Closed walks for free fermions on a graph of twelve sites and 14 bonds

Each site has one fermion mode, and the number of particles is free. Enclose the lowest eigenvalue E₀ of
  (a) H = (−2c₁†c₂ − 2c₂†c₃ − c₂†c₄ − c₂†c₅ − 2c₃†c₆ − 2c₄†c₇ − 2c₄†c₈ − c₄†c₉ − c₅†c₉ − 2c₅†c₁₀ − 2c₅†c₁₁ − 2c₆†c₉ − 2c₈†c₁₁ − 2c₉†c₁₂ + h.c.)
  (b) H = (c₁†c₂ − 2c₂†c₃ − c₂†c₄ − c₂†c₅ + c₃†c₆ + c₄†c₇ − 2c₄†c₈ − c₄†c₉ − c₅†c₉ + c₅†c₁₀ − 2c₅†c₁₁ − 2c₆†c₉ + c₈†c₁₁ + c₉†c₁₂ + h.c.)
  (c) H = (−3c₁†c₂ − c₂†c₃ − c₂†c₄ − c₂†c₅ − 3c₃†c₆ − 3c₄†c₇ − c₄†c₈ − c₄†c₉ − c₅†c₉ − 3c₅†c₁₀ − c₅†c₁₁ − c₆†c₉ − 3c₈†c₁₁ − 3c₉†c₁₂ + h.c.) − c₁†c₁ + c₂†c₂ + c₃†c₃ + c₄†c₄ + c₅†c₅ + c₆†c₆ − c₇†c₇ + c₈†c₈ + c₉†c₉ − c₁₀†c₁₀ + c₁₁†c₁₁ − c₁₂†c₁₂

Bounds, including intermediate ones, are rounded outwards (lower ones down, upper ones up). Percentages come from the rounded numbers as printed.

(a) Let T be the one-particle matrix. Filling its negative levels gives E₀ = (tr T − S)/2, with S = tr |T|. S is bounded through the traces of powers of T, which are sums over closed walks. Here tr T = 0. Applied to each site's unit vector, T, T² and T³ give
  site 1 (and 7, 10, 12, in another order): (0, −2, 0, 0, 0, 0, 0, 0, 0, 0, 0, 0), (4, 0, 4, 2, 2, 0, 0, 0, 0, 0, 0, 0), (0, −20, 0, 0, 0, −8, −4, −4, −4, −4, −4, 0)
  site 2 (and 4, 5, 9): (−2, 0, −2, −1, −1, 0, 0, 0, 0, 0, 0, 0), (0, 10, 0, 0, 0, 4, 2, 2, 2, 2, 2, 0), (−20, 0, −28, −20, −20, −4, 0, −4, −8, 0, −4, −4)
  site 3 (and 6, 8, 11): (0, −2, 0, 0, 0, −2, 0, 0, 0, 0, 0, 0), (4, 0, 8, 2, 2, 0, 0, 0, 4, 0, 0, 0), (0, −28, 0, −4, −4, −24, −4, −4, −4, −4, −4, −8)
Their squared norms add up to tr T² = 4·4 + 4·10 + 4·8 = 88, tr T⁴ = 4·40 + 4·136 + 4·104 = 1120 and tr T⁶ = 4·544 + 4·2112 + 4·1536 = 16768. By Hölder's inequality, √((tr T²)³/tr T⁴) ≤ S ≤ √(n tr T²) for n sites. That is √(88³/1120) ≤ S ≤ √(12·88), or 24.6669 ≤ S ≤ 32.4962.

By the rows' sums of absolute values, every level has a size x between 0 and 6. Sum over the levels a polynomial that is nonnegative there, and whose only odd power is x:
  (2x − 5)²(6 − x)(x + 11) = −4x⁴ + 339x² − 1445x + 1650, so S ≤ (−4·1120 + 339·88 + 1650·12)/1445 = 2656/85 ≤ 31.2471
  (x² − 6x + 8)²(x² + 12x + 44) = x⁶ − 48x⁴ + 1200x² − 3456x + 2816, so S ≤ (16768 − 48·1120 + 1200·88 + 2816·12)/3456 = 800/27 ≤ 29.6297
Finally, E₀ = −S/2.

Hence −14.8149 ≤ E₀ ≤ −12.3334, a gap of 20% of the upper bound's depth below the spectrum's mean (at 0). Numerically (uncertified) E₀ ≈ −14.3506, so the upper bound has 81% of the slack.

(b) Here tr T = 0. Applied to each site's unit vector, T, T² and T³ give
  site 1 (and 7, 10, 12): (0, 1, 0, 0, 0, 0, 0, 0, 0, 0, 0, 0), (1, 0, −2, −1, −1, 0, 0, 0, 0, 0, 0, 0), (0, 7, 0, 0, 0, −2, −1, 2, 2, −1, 2, 0)
  site 2 (and 4, 5, 9): (1, 0, −2, −1, −1, 0, 0, 0, 0, 0, 0, 0), (0, 7, 0, 0, 0, −2, −1, 2, 2, −1, 2, 0), (7, 0, −16, −14, −14, −4, 0, 2, 4, 0, 2, 2)
  site 3 (and 6, 8, 11): (0, −2, 0, 0, 0, 1, 0, 0, 0, 0, 0, 0), (−2, 0, 5, 2, 2, 0, 0, 0, −2, 0, 0, 0), (0, −16, 0, 2, 2, 9, 2, −4, −4, 2, −4, −2)
So tr T² = 4 + 4·7 + 4·5 = 52, tr T⁴ = 4·7 + 4·67 + 4·41 = 460 and tr T⁶ = 4·67 + 4·741 + 4·405 = 4852. By Hölder's inequality, √(52³/460) ≤ S ≤ √(12·52), or 17.4834 ≤ S ≤ 24.9800.

Now x ≤ 5:
  (x − 2)²(5 − x)(x + 9) = −x⁴ + 57x² − 196x + 180, so S ≤ (−460 + 57·52 + 180·12)/196 = 1166/49 ≤ 23.7960
  (x² − 5x + 5)²(x² + 10x + 30) = x⁶ − 35x⁴ + 575x² − 1250x + 750, so S ≤ (4852 − 35·460 + 575·52 + 750·12)/1250 = 22.1216
  x(x − 3)²(5 − x)(11x² + 121x + 384) = −11x⁶ + 518x⁴ − 9531x² + 17280x, so S ≥ (11·4852 − 518·460 + 9531·52)/17280 = 6473/360 ≥ 17.9805
Finally, E₀ = −S/2.

Hence −11.0608 ≤ E₀ ≤ −8.9902, a gap of 23% of the upper bound's depth below the spectrum's mean (at 0). Numerically E₀ ≈ −10.0556, so the upper bound has 51% of the slack.

(c) Here tr T = 4. Applied to each site's unit vector, T, T² and T³ give
  site 1 (and 7, 10, 12): (−1, −3, 0, 0, 0, 0, 0, 0, 0, 0, 0, 0), (10, 0, 3, 3, 3, 0, 0, 0, 0, 0, 0, 0), (−10, −39, 3, 3, 3, −9, −9, −3, −6, −9, −3, 0)
  site 2 (and 4, 5, 9): (−3, 1, −1, −1, −1, 0, 0, 0, 0, 0, 0, 0), (0, 13, −2, −2, −2, 3, 3, 1, 2, 3, 1, 0), (−39, 19, −24, −27, −27, 7, 3, 0, 3, 3, 0, −6)
  site 3 (and 6, 8, 11): (0, −1, 1, 0, 0, −3, 0, 0, 0, 0, 0, 0), (3, −2, 11, 1, 1, −6, 0, 0, 3, 0, 0, 0), (3, −24, 31, 0, 0, −42, −3, −1, 7, −3, −1, −9)
So tr T² = 4·10 + 4·13 + 4·11 = 136, tr T⁴ = 4·127 + 4·214 + 4·181 = 2088 and tr T⁶ = 4·1945 + 4·4028 + 4·3460 = 37732. By Hölder's inequality, √(136³/2088) ≤ S ≤ √(12·136), or 34.7090 ≤ S ≤ 40.3981.

Now x ≤ 7:
  (x − 3)²(7 − x)(x + 13) = −x⁴ + 118x² − 600x + 819, so S ≤ (−2088 + 118·136 + 819·12)/600 = 5947/150 ≤ 39.6467
  (x² − 7x + 11)²(x² + 14x + 60) = x⁶ − 65x⁴ + 2225x² − 7546x + 7260, so S ≤ (37732 − 65·2088 + 2225·136 + 7260·12)/7546 ≤ 38.6605
Finally, E₀ = (4 − S)/2.

Hence −17.3303 ≤ E₀ ≤ −15.3545, a gap of 11% of the upper bound's depth below the spectrum's mean (at 2). Numerically E₀ ≈ −17.2662, so the upper bound has 97% of the slack.